Diffusion coefficient of an exclusion process with neighbour-dependent hopping

Each site of an infinite chain is empty (0) or holds a particle (1). Strings of adjacent sites change at these rates:
0100 ⇌ 0010: 2 both ways
0101 ⇌ 0011: 1 both ways
1100 ⇌ 1010: 2 both ways
In equilibrium the sites are independent, and 0, 1 have probabilities 1/3, 2/3. Particles are conserved, so there is no gap: if nothing else is conserved, hydrodynamics predicts that a wave of small wave number k relaxes at the rate Dk². Bound the Green–Kubo coefficient D.

Bounds are rounded outwards (lower ones down, upper ones up). Percentages come from the printed bounds, and the one after “at least” is rounded down.

The density is 2/3, and the particle number's variance per site is χ = 2/9. By the Varadhan–Spohn formula, Dχ is the infimum of ΣPc(d + δG)². The sum is over the forward moves, of probability P, rate c and particle displacement d, and δG is the change in any weighted count G of local patterns. G = 0 gives Dχ ≤ (2/81)(2) + (4/81) + (4/81)(2) = 16/81, so D ≤ 8/9.

Upper bounds. Let N count a pattern, with * for any site. Scaling one count optimally removes b²/A, where b = ΣPc·d·δG and A = ΣPc·δG². For G = N(11), the flux Pc splits by (d, δG) as (1, −1): 8/81, (1, 0): 4/81, (1, 1): 4/81. The best distinct gains from a pattern of up to 4 sites that contains no 0, alone or less its mirror image:
G | b | A | D ≤
N(11) | −4/81 | 4/27 | 0.8149
N(1*1) | 4/81 | 172/729 | 0.8424
N(111) | −8/243 | 8/81 | 0.8396
N(11*1) | 8/729 | 152/2187 | 0.8811
N(1111) | −16/729 | 16/243 | 0.8560
N(1*11) − N(11*1) | −16/729 | 944/6561 | 0.8739
Together, N(11) and N(1*11) − N(11*1) have A = [[972,144], [144,944]]/6561 and b = (−4/81, −16/729). The weights −A⁻¹b = (55/173, 18/173) remove b·A⁻¹b, and give D ≤ 0.8080.

Lower bounds. Take other reversible rates a, of either sign, on the same moves, such that forward minus backward rates in a window equal h(window less its last site) − h(window less its first). Then ΣPa·δG = 0 for every G, and Cauchy–Schwarz gives Dχ ≥ (ΣPad)²/Σ(Pa²/c).
With each rule padded to 4 sites, take a = 2 for 0100→0010, 1 for 0101→0011, 1 for 1100→1010. Then h = 2[*1*] − [*11] + [1*1] − [11*], where brackets test a pattern. So Dχ ≥ (4/27)²/(10/81), and D ≥ 4/5.
With each rule padded to 6 sites, take a = 11 for 001000→000100, 12 for 001001→000101, 12 for 101000→100100, 13 for 101001→100101, 6 for 001010→000110, 6 for 001011→000111, 7 for 101010→100110, 7 for 101011→100111, 6 for 011000→010100, 7 for 011001→010101, 6 for 111000→110100, 7 for 111001→110101. Then h = 11[**1**] + [**1*1] − 5[**11*] − [**111] − [*1**1] + 6[*1*1*] + [*1*11] − 5[*11**] − [*111*] − [1**1*] + [1*1**] + [11*1*] − [111**]. So Dχ ≥ (26/27)²/(3785/729), and D ≥ 0.8036.

Optimizing over all patterns, or all such rates, within a window:
sites | independent choices of a | D ≥ | D ≤ | seconds
2 | – | – | 0.8149 | <0.01
3 | – | – | 0.8149 | <0.01
4 | 1 | 0.8000 | 0.80777 | <0.01
5 | – | – | 0.80747 | 0.01
6 | 2 | 0.8037 | 0.807371 | 0.03
7 | – | – | 0.807351 | 0.1
8 | 5 | 0.80709 | 0.807344 | 0.5
10 | 14 | 0.807296 | – | 0.9

So 0.807296 ≤ D ≤ 0.807344, a width of 0.0059% of the upper bound. The uncorrelated estimate G = 0 is too high by at least 10%. With the same rates at other densities (a on 8 sites, G on 7):
density | bound from G = 0 | D ≥ | D ≤
2/11 | 1.786 | 1.730 | 1.732
2/5 | 1.440 | 1.349 | 1.351
6/7 | 0.4082 | 0.3652 | 0.3653
18/19 | 0.1552 | 0.1381 | 0.1382